Weighted Anderson clusters for a spin-1 Heisenberg strip with two sites and one pentagon per cell

Each cell n ∈ ℤ has spins aₙ and bₙ of length 1 (ħ = 1), and

H = Σₙ [aₙ·bₙ + aₙ·aₙ₊₁ + bₙ·bₙ₊₂].

Bound the ground-state energy per cell, e, by sharing each coupling among its copies in a finite cluster, equally and then optimally.

Gaps come from the printed, rounded bounds.

If the translates of K add up to H, then e is at least K's lowest level. All bounds are verified and rounded outwards. On the consecutive sites b₁, a₂, b₂, a₃, b₃ (written b₁…b₃), equal shares give

K = (1/2) (a₂·b₂ + a₃·b₃) + a₂·a₃ + b₁·b₃.

The lowest sectors of K begin at −4.008 for total spin 0 (6 multiplets), −4.542 for 1 (15), −3.480 for 2 (15) and −1.935 for 3 (10). So e ≥ −4.542.

On a₁…b₃, equal shares give

K = (1/3) (a₁·b₁ + a₂·b₂ + a₃·b₃) + (1/2) (a₁·a₂ + a₂·a₃) + b₁·b₃.

The lowest sectors of K begin at −3.343 for total spin 0 (15 multiplets), −3.791 for 1 (36), −3.872 for 2 (40) and −2.575 for 3 (29). So e ≥ −3.872.

The lowest multiplet has ⟨a₁·b₁⟩ = −0.23, ⟨a₂·b₂⟩ = −1.17 and ⟨a₃·b₃⟩ = −0.23. To first order, moving part of a positive coupling to a copy with a higher mean raises the level. Optimizing and rounding gives

K = 0.38 a₁·b₁ + 0.24 a₂·b₂ + 0.38 a₃·b₃ + 0.5 a₁·a₂ + 0.5 a₂·a₃ + b₁·b₃.

The lowest sectors of K begin at −3.368 for total spin 0, −3.795 for 1, −3.791 for 2 and −2.599 for 3. So e ≥ −3.795. This cluster's −3.794 in the table below uses the shares before rounding.

Matrix-product states of bond dimension χ give e ≤ −2.722 (χ = 2), −2.863 (χ = 4), −3.016 (χ = 8), −3.051 (χ = 16), −3.070 (χ = 32) and −3.076 (χ = 48). For 6 of the 9 clusters tried, picked by their results, the table has the lower bound with equal shares, that level's total spin, and the bound with optimized shares. A gap is the distance to −3.076 as a fraction of |e| ≈ 3.076.

cluster | spins | states | equal shares | total spin | gap | optimized | gap | time
b₁…b₃ | 5 | 243 | −4.542 | 1 | 48% | −4.501 | 46% | 0.02 s
a₁…b₃ | 6 | 729 | −3.872 | 2 | 26% | −3.794 | 23% | 0.03 s
a₁…a₄ | 7 | 2187 | −4.005 | 1 | 30% | −3.778 | 23% | 0.08 s
a₁…b₄ | 8 | 6561 | −3.757 | 0 | 22% | −3.678 | 20% | 0.1 s
a₁…a₅ | 9 | 19683 | −3.781 | 0 | 23% | −3.677 | 20% | 0.5 s
b₁…b₅ | 9 | 19683 | −3.623 | 0 | 18% | −3.509 | 14% | 0.6 s

So −3.509 ≤ e ≤ −3.076. The lower bound comes from the row b₁…b₅, whose shares are listed below. On a₁…a₄ optimizing gains 0.227. With the rest kept equal, reweighting aₙ·bₙ alone recovers 77% of the unrounded gain; aₙ·aₙ₊₁ alone, 59% (separate gains need not add up).

On b₁…b₅, the rounded shares below, listed from left to right, prove e ≥ −3.509. At the optimum, some state of the lowest level gives all copies of a term one mean. The means are uncertified.

term | copies' means at equal shares | new shares | common mean at the optimum | trial state
aₙ·bₙ | −1.20, −0.47, −0.72, −1.47 | 0.11, 0.45, 0.24, 0.2 | −1.014 | −0.849
aₙ·aₙ₊₁ | −1.26, −1.27, −1.12 | 0.22, 0.46, 0.32 | −1.160 | −1.071
bₙ·bₙ₊₂ | −1.64, −1.53, −1.16 | 0.34, 0.16, 0.5 | −1.335 | −1.157

With coupling J on bₙ·bₙ₊₂, the cluster a₁…b₃ has these rounded best shares. The upper bounds use χ ≤ 16.

J | equal-share bound | shares of aₙ·bₙ | aₙ·aₙ₊₁ | e ≥ | e ≤
0.25 | −2.765 | 0.325, 0.35, 0.325 | 0.5, 0.5 | −2.765 | −2.500
0.5 | −3.081 | 0.32, 0.36, 0.32 | 0.5, 0.5 | −3.080 | −2.573
1.5 | −4.855 | 0.45, 0.1, 0.45 | 0.5, 0.5 | −4.673 | −3.652
2 | −5.844 | 0.5, 0, 0.5 | 0.5, 0.5 | −5.611 | −4.295